A ground-state bootstrap for a spin-½ chain with YXY, XZ and ZX terms

Each site n ∈ ℤ has a spin ½, with Pauli matrices Xₙ, Yₙ, Zₙ, and

H = Σₙ [YₙXₙ₊₁Yₙ₊₂ − XₙZₙ₊₁ − ZₙXₙ₊₁].

Without a trial state, bound ⟨ZₙXₙ₊₁⟩ and the energy per site, e, in every translation-invariant ground state.

Bounds are rounded outwards (lower ones down, upper ones up). Widths and percentages come from the printed bounds.

A ground state is stationary and no local operator A can lower its energy, so ⟨[H, A]⟩ = 0 and ⟨A†[H, A]⟩ ≥ 0. Here

[H, Xₙ] = 2i(−Xₙ₋₁Yₙ − YₙXₙ₊₁ − Yₙ₋₂Xₙ₋₁Zₙ − ZₙXₙ₊₁Yₙ₊₂),
[H, Yₙ] = 2i(Xₙ₋₁Xₙ − Zₙ₋₁Zₙ + XₙXₙ₊₁ − ZₙZₙ₊₁ + Yₙ₋₁ZₙYₙ₊₁),
[H, Zₙ] = 2i(Zₙ₋₁Yₙ + YₙZₙ₊₁ + Yₙ₋₂Xₙ₋₁Xₙ − Yₙ₋₁YₙYₙ₊₁ + XₙXₙ₊₁Yₙ₊₂).

A semidefinite program over locally translation-invariant density matrices on four spins gives only ⟨ZₙXₙ₊₁⟩ ≥ −0.708. Each line adds one equation, or the real part of one inequality, rescaled and with its strings translated to the origin. It was picked for its gain and brevity, from up to 12 violated ones tried at that step. Its value at the previous optimum and the program's new bound follow. Any last steps that gained almost nothing are left out.
- A = X₁ + 2iY₁X₂ − iZ₁Y₂: ⟨2X₁Z₂ + 2Y₁Y₂ + 8Z₁X₂ + 2Z₁Z₃ − 4Y₁X₂Y₃ + Y₁X₂Y₄⟩ ≥ 2 (was −5.66), and now ⟨ZₙXₙ₊₁⟩ ≥ −0.265.
- A = Y₁ + Y₂ + iZ₁Z₂: ⟨2X₁Z₂ − Y₁Y₂ + 2Z₁X₂ − Z₁Z₃ − Y₁X₂Y₃⟩ ≥ 1 (was 0.33), and now ⟨ZₙXₙ₊₁⟩ ≥ −0.247.
- A = Z₁Y₂: ⟨Z₁ + Y₁Y₂ − Z₁X₂X₃ − Z₁Y₂Y₃ + Z₁Z₂Z₃ − Y₁X₂X₃Y₄⟩ = 0 (was −0.40), and now ⟨ZₙXₙ₊₁⟩ ≥ −0.239.
- A = Y₁Z₂: ⟨Z₁ + Y₁Y₂ − X₁X₂Z₃ − Y₁Y₂Z₃ + Z₁Z₂Z₃ − Y₁X₂X₃Y₄⟩ = 0 (was 0.35), and now ⟨ZₙXₙ₊₁⟩ ≥ −0.224.

Starting afresh from ⟨ZₙXₙ₊₁⟩ ≤ 0.708:
- A = X₂ + iX₁Y₂ − iY₁Z₂: ⟨7X₁Z₂ + 2Y₁Y₂ + Z₁X₂ + 2Z₁Z₃ − 5Y₁X₂Y₃ + 2Y₁X₃Y₄⟩ ≥ 2 (was 0.71), and still ⟨ZₙXₙ₊₁⟩ ≤ 0.708.
- A = Z₁Y₂: ⟨Z₁ + Y₁Y₂ − Z₁X₂X₃ − Z₁Y₂Y₃ + Z₁Z₂Z₃ − Y₁X₂X₃Y₄⟩ = 0 (was 0.27), and now ⟨ZₙXₙ₊₁⟩ ≤ 0.707.
- A = Z₁ + 2X₂ + 2iX₁Y₂: ⟨17X₁Z₂ + 4Y₁Y₂ + 5Z₁X₂ − 8X₁X₃ − 15Y₁X₂Y₃ + 4Y₁Y₂Z₃ + 4Y₁X₂Y₄⟩ ≥ 8 (was 5.43), and now ⟨ZₙXₙ₊₁⟩ ≤ 0.703.

Starting afresh from e ≤ 1.648:
- A = Y₁ + Y₂ − 2iX₁X₂: ⟨7X₁Z₂ − 4Y₁Y₂ + 7Z₁X₂ − 4X₁X₃ − 9Y₁X₂Y₃ − 2Y₁Y₂Z₃ − 2Z₁Y₂Y₃⟩ ≥ 4 (was −17.10), and now e ≤ 0.181.
- A = 2Z₂ + iY₁X₂ − 2iZ₁Y₂: ⟨5X₁Z₂ + 4Y₁Y₂ + 19Z₁X₂ + 4X₁X₃ − 4Z₁Z₃ − 21Y₁X₂Y₃ − 8Y₁Y₂Z₃ + 4Y₁X₃Y₄⟩ ≥ 8 (was −10.02), and now e ≤ 0.022.
- A = X₂ + 2iX₁Y₂ − iY₁Z₂: ⟨8X₁Z₂ + 2Y₁Y₂ + 2Z₁X₂ + 2Z₁Z₃ − 4Y₁X₂Y₃ + Y₁X₃Y₄⟩ ≥ 2 (was −5.67), and now e ≤ −0.153.

The state may be averaged over complex conjugation and over the Pauli strings that commute with H, which settles many equations. With the remaining ones that fit the window (for single strings A within it), and the inequalities of all A on k adjacent spins, the bounds are as follows. Widths are those of e, relative to the estimate |e| ≈ 1.51931 from the trial state below.

spins | k | equations | ⟨ZₙXₙ₊₁⟩ | e | width / |e| | time
3 | 1 | 1 | −0.708 to 0.708 | −1.927 to 0.001 | 127% | 0.06 s
4 | 2 | 6 | −0.149 to 0.698 | −1.645 to −0.608 | 68% | 0.1 s
5 | 3 | 28 | 0.086 to 0.634 | −1.614 to −0.950 | 44% | 1 s
6 | 3 | 120 | 0.152 to 0.608 | −1.536 to −0.993 | 36% | 31 s

A matrix-product state of bond dimension 32 has ⟨ZₙXₙ₊₁⟩ = 0.5660 and proves e ≤ −1.51931. On five spins:

conditions | ⟨ZₙXₙ₊₁⟩
equations only | −0.651 to 0.651
equations, k = 1 | −0.569 to 0.651
equations, k = 2 | −0.086 to 0.649
equations, k = 3 | 0.086 to 0.634
e ≤ −1.51931 only | 0.351 to 0.626
equations, k = 3, e ≤ −1.51931 | 0.419 to 0.599

The interval from commutators, of width 0.548, is 2.0 times wider than the one from the trial energy, of width 0.275. On five spins positivity alone gives e ≥ −1.614, and commutators add nothing to these digits. Without a trial state, the best bounds are 0.152 ≤ ⟨ZₙXₙ₊₁⟩ ≤ 0.608 and −1.536 ≤ e ≤ −0.993. They come from the first table's row for six spins. The programs' certificates are not printed.